Two-sided bounds on the π ionization energies of borepin

Borepin, C₆H₇B, is the planar ring BH–CH–CH–CH–CH–CH–CH, numbered 1 to 7 in that order. The ring atoms lie on a circle in the yz plane, with z pointing from its centre to B1 and numbers increasing from +z towards +y, and outside bonds are radial. Its bonds, and their symmetric copies, are B1–C2 = 1.53, C2–C3 = 1.38, C3–C4 = 1.42, C4–C5 = 1.38, B–H = 1.19 and C–H = 1.09 Å. Ĥ is the Coulomb Hamiltonian of 6 π electrons (42 more are frozen) in 7 orbitals: π₁² π₂² π₃² of Hartree–Fock (RHF) in cc-pVDZ, and the 4 virtual π combinations closest to the STO-3G space. Its rounded integrals define a finite-basis problem, not the continuum one. Energies are in eV, with totals counted from E(RHF) = −255.954 Eh. The Fock levels are π₁ −13.03 (25% each on C4 and C5), π₂ −10.16 (28% each on C3 and C6), π₃ −8.56, π₄ 4.10 (25% each on C2 and C7), π₅ 4.62 (42% on B1), π₆ 11.35 (25% each on C4 and C5) and π₇ 12.03 (41% on B1). Percentages are uncertified weights of orbitals on atoms and, below, of vectors in excitations i → a of the RHF determinant (only the largest are listed).

ψ is the lowest of 254 ¹A₁ states (in C₂v). Bound the vertical ionization energies I₁ ≤ I₂ ≤ …, counted within each symmetry, to ²B₁ and ²A₂ states of C₆H₇B⁺ in the same orbitals, with trial spaces of up to n + 1 holes and n particles (1h, 2h1p, …) and sharp floors under higher levels. Bounds are rounded outwards. Widths are taken from the printed bounds; other table entries, intermediate steps and diagnostics use unrounded values.

As exceptions, the intervals for I + ε and comparisons between bounds come from the printed numbers. In the tables, the Ritz value θ₁ is an upper bound, and so is rounded up.

A converged Temple bound fixes ψ's energy at −1.9823. Counted from there, Ritz values θ_j are upper bounds on I_j. Let W be the Gram matrix of their residuals, with W₁₁ = σ₁². Let β_m be level m + 1, rounded down after an untimed diagonalization and proved by a Cholesky factorization, so that I_(m+1) ≥ β_m. If θ_m < β_m, the eigenvalues of the m×m matrix θ_j δ_jk − W_jk/√((β_m − θ_j)(β_m − θ_k)) are lower bounds on I₁ to I_m (Lehmann; Temple for m = 1).

²B₁ has 248 states, beginning with 90% π₃ hole, 71% π₁ hole, 42% π₃² → π₅ and 41% π₂ π₃ → π₄, and β₁ = 12.05, β₂ = 15.05 and β₃ = 16.22. The bare π₃ hole has θ = 8.561 + 1.982, and 23% of its variance is from 2h1p terms; its largest part is 7.9% π₁ π₂ π₃ → π₅ π₆. At 3h2p, θ₁ = 8.870, θ₂ = 12.207, W₁₁ = 2.595, W₂₂ = 4.377 and |W₁₂| = 0.01063. Temple gives I₁ ≥ 8.870 − 2.595/(12.05 − 8.870) ≈ 8.05. For m = 2 the diagonal is 8.870 − 2.595/6.180 = 8.45 and 12.207 − 4.377/2.843 = 10.67, and the coupling 0.01063/√(6.180×2.843) = 0.00254, so I₁ ≥ 8.45 and I₂ ≥ 10.66.
space | size | ms | θ₁ | σ₁ | I₁ ≥ (m = 1) | I₁ ≥ (m = 2) | I₁ ≥ (m = 3) | I₂ without β₁
1h | 2 | 0.8 | 10.55 | 5.78 | −11.66 | −971 | – | [3.12, 15.01]
2h1p | 20 | 0.8 | 9.93 | 4.93 | −1.50 | −0.95 | – | [5.18, 13.34]
3h2p | 88 | 1 | 8.88 | 1.61 | 8.05 | 8.45 | 0.04 | [10.66, 12.21]
4h3p | 184 | 3 | 8.82 | 0.986 | 8.51 | 8.66 | 8.68 | [11.82, 12.09]
5h4p | 238 | 5 | 8.7976 | 0.0973 | 8.7946 | 8.7960 | 8.7962 | [12.0536, 12.0556]
At 4h3p, m = 3 is 2.2 times as tight as Temple. At 3h2p, m = 3 is 11 times looser than Temple.

²A₂ has 242 states, beginning with 86% π₂ hole, 73% π₃² → π₄, 34% π₂² → π₄ and 34% π₂ π₃ → π₅, and β₁ = 14.07, β₂ = 15.89 and β₃ = 17.23. The bare π₂ hole has θ = 10.157 + 1.982, and 26% of its variance is from 2h1p terms; its largest part is 14% π₁ π₂ π₃ → π₄ π₆. At 2h1p, Temple gives I₁ ≥ 11.280 − 4.861²/(14.07 − 11.280) ≈ 2.81.
space | size | ms | θ₁ | σ₁ | I₁ ≥ (m = 1) | I₁ ≥ (m = 2) | I₁ ≥ (m = 3)
1h | 1 | 0.8 | 12.14 | 5.88 | −5.76 | – | –
2h1p | 19 | 1 | 11.29 | 4.86 | 2.81 | −21.36 | –
3h2p | 85 | 2 | 10.22 | 1.77 | 9.40 | 3.40 | 6.33
4h3p | 181 | 4 | 10.15 | 0.998 | 9.89 | 9.97 | 10.00
5h4p | 232 | 5 | 10.1260 | 0.100 | 10.1234 | 10.1242 | 10.1245
At 5h4p, m = 3 is 1.7 times as tight as Temple. At 3h2p, m = 2 is 8.3 times looser than Temple.

The best bounds, including those from β, compare with Koopmans' theorem (ε is the Fock level, as rounded) as follows, for the distinct tabulated levels enclosed to within 2 eV:
state | largest part | I | width/I | Koopmans' −ε | I + ε
1 ²B₁ | 90% π₃ hole | [8.7962, 8.7976] | 0.016% | 8.56 | [0.2362, 0.2376]
1 ²A₂ | 86% π₂ hole | [10.1245, 10.1260] | 0.015% | 10.16 | [−0.0355, −0.0340]
2 ²B₁ | 71% π₁ hole | [12.0536, 12.0556] | 0.017% | 13.03 | [−0.9764, −0.9744]